The order of the low levels of Li₂He⁶⁺ (line, R = 0.6 bohr)

Two electrons move in the continuum around fixed nuclei: Li(1), Li(2) and He lie on a line in that order, with spacing R, where R = 0.6. In atomic units Ĥ = h₁ + h₂ + 1/r₁₂, with h = −∇²/2 − 3/r_Li(1) − 3/r_Li(2) − 2/r_He. Energies omit the nuclear repulsion, 6/0.6 + 9/0.6 + 6/1.2 = 30. The point group is C∞v, of whose rotations about the z axis only multiples of 45° are used to sort the states. Levels are numbered 1¹Σ⁺, 2¹Σ⁺, … in each sector. How much of their order can be proved?

Bounds are rounded outwards (lower ones down, upper ones up). Gaps come from the printed numbers.

The states of h below −1.55 are counted by the eigenvalues above 1 of its Birman–Schwinger kernel. Expanding that in 1950 Sturmians, with a bound on the rest, shows that eigenvalue number 31 is at most 0.952, so there are only 30: 10×σ + 6×π + 3×δ + φ. Gaussian orbitals |i⟩ approximate those, and 5×σ + 3×π + δ more allow for correlation. Bounds on their residuals prove h ≥ Σ eᵢ|i⟩⟨i| − 1.55(1 − P), where P projects on all 43. These are the main ones used below, with their radius about the centre of charge, their mean inverse distance from each kind of centre (which shows where they sit) and their e:

orbital | √⟨r²⟩ | ⟨1/r_Li(1)⟩ | ⟨1/r_Li(2)⟩ | ⟨1/r_He⟩ | e
1σ | 0.499 | 2.24 | 3.09 | 1.46 | −12.971
2σ | 0.738 | 2.33 | 1.79 | 1.80 | −8.902
1π | 0.946 | 1.19 | 1.36 | 1.04 | −5.833
3σ | 1.08 | 1.19 | 1.70 | 1.57 | −5.592
4σ | 1.3 | 1.13 | 0.96 | 1.03 | −4.249
5σ | 1.7 | 0.87 | 0.79 | 0.76 | −3.554

Without repulsion a configuration has its bare energy, the sum of its e. A state with an electron outside P is only known to lie above −12.971 − 1.55 = −14.521, a ceiling on every bound from these orbitals. Bazley's projection restores part of the repulsion: by Cauchy–Schwarz, 1/r₁₂ is at least the operator that is (Q r₁₂ Q)⁻¹ on a set Q of configurations and 0 elsewhere, so that replacement lowers every level. Here Q holds all 1849 products, and the true Ĥ in the same space gives upper bounds (20 s). Each gap is relative to the level's distance below the one-electron ion at −12.968.

level | leading configuration (uncertified) | its bare energy | lower | upper | gap
1¹Σ⁺ | (1σ)² 99% | −12.971 − 12.971 = −25.942 | −24.069 | −23.949 | 1.1%
1³Σ⁺ | 1σ 2σ over 99% | −12.971 − 8.902 = −21.873 | −20.703 | −20.681 | 0.29%
2¹Σ⁺ | 1σ 2σ 98% | −12.971 − 8.902 = −21.873 | −20.106 | −19.984 | 1.7%
1³Π | 1σ 1π 99% | −12.971 − 5.833 = −18.804 | −17.731 | −17.711 | 0.42%
2³Σ⁺ | 1σ 3σ 98% | −12.971 − 5.592 = −18.563 | −17.561 | −17.541 | 0.44%
1¹Π | 1σ 1π 97% | −12.971 − 5.833 = −18.804 | −17.551 | −17.495 | 1.2%
3¹Σ⁺ | 1σ 3σ 91% | −12.971 − 5.592 = −18.563 | −17.342 | −17.254 | 2.1%
4¹Σ⁺ | (2σ)² 49% | −8.902 − 8.902 = −17.804 | −16.527 | −16.491 | 1.0%
3³Σ⁺ | 1σ 4σ 97% | −12.971 − 4.249 = −17.220 | −16.356 | −16.334 | 0.65%
5¹Σ⁺ | 1σ 4σ 48% | −12.971 − 4.249 = −17.220 | −16.152 | −16.052 | 3.2%
4³Σ⁺ | 1σ 5σ 98% | −12.971 − 3.554 = −16.525 | −15.848 | −15.829 | 0.66%

The same calculation puts every other level at −15.798 or above, so exactly 5·1 + 1·2 + 4·3 + 1·6 = 25 states lie lower, counting each level's spin and spatial degeneracy. The proved order is 1¹Σ⁺ < 1³Σ⁺ < 2¹Σ⁺ < 1³Π < {2³Σ⁺, 1¹Π} < 3¹Σ⁺ < 4¹Σ⁺ < 3³Σ⁺ < 5¹Σ⁺ < 4³Σ⁺, with overlapping enclosures in braces.

Separate Temple–Lehmann bounds with correlated Gaussians narrow 1¹Σ⁺ to [−23.9560973, −23.9560369], 1³Σ⁺ to [−20.682744, −20.682637] and 1³Π to [−17.713941, −17.713260].

Where one configuration makes up at least half of both a triplet and a singlet of the same symmetry, the best of these enclosures test Hund's rule. The means are those of the pure configuration in each spin:

configuration | levels | ⟨r₁₂⟩ | ⟨1/r₁₂⟩ | singlet − triplet | lower level
1σ 2σ | 1³Σ⁺, 2¹Σ⁺ | 0.955, 0.667 | 1.21, 2.00 | [0.576637, 0.698744] | triplet
1σ 1π | 1³Π, 1¹Π | 1.04, 0.928 | 1.12, 1.40 | [0.162260, 0.218941] | triplet
1σ 3σ | 2³Σ⁺, 3¹Σ⁺ | 1.12, 1.07 | 1.05, 1.44 | [0.199, 0.307] | triplet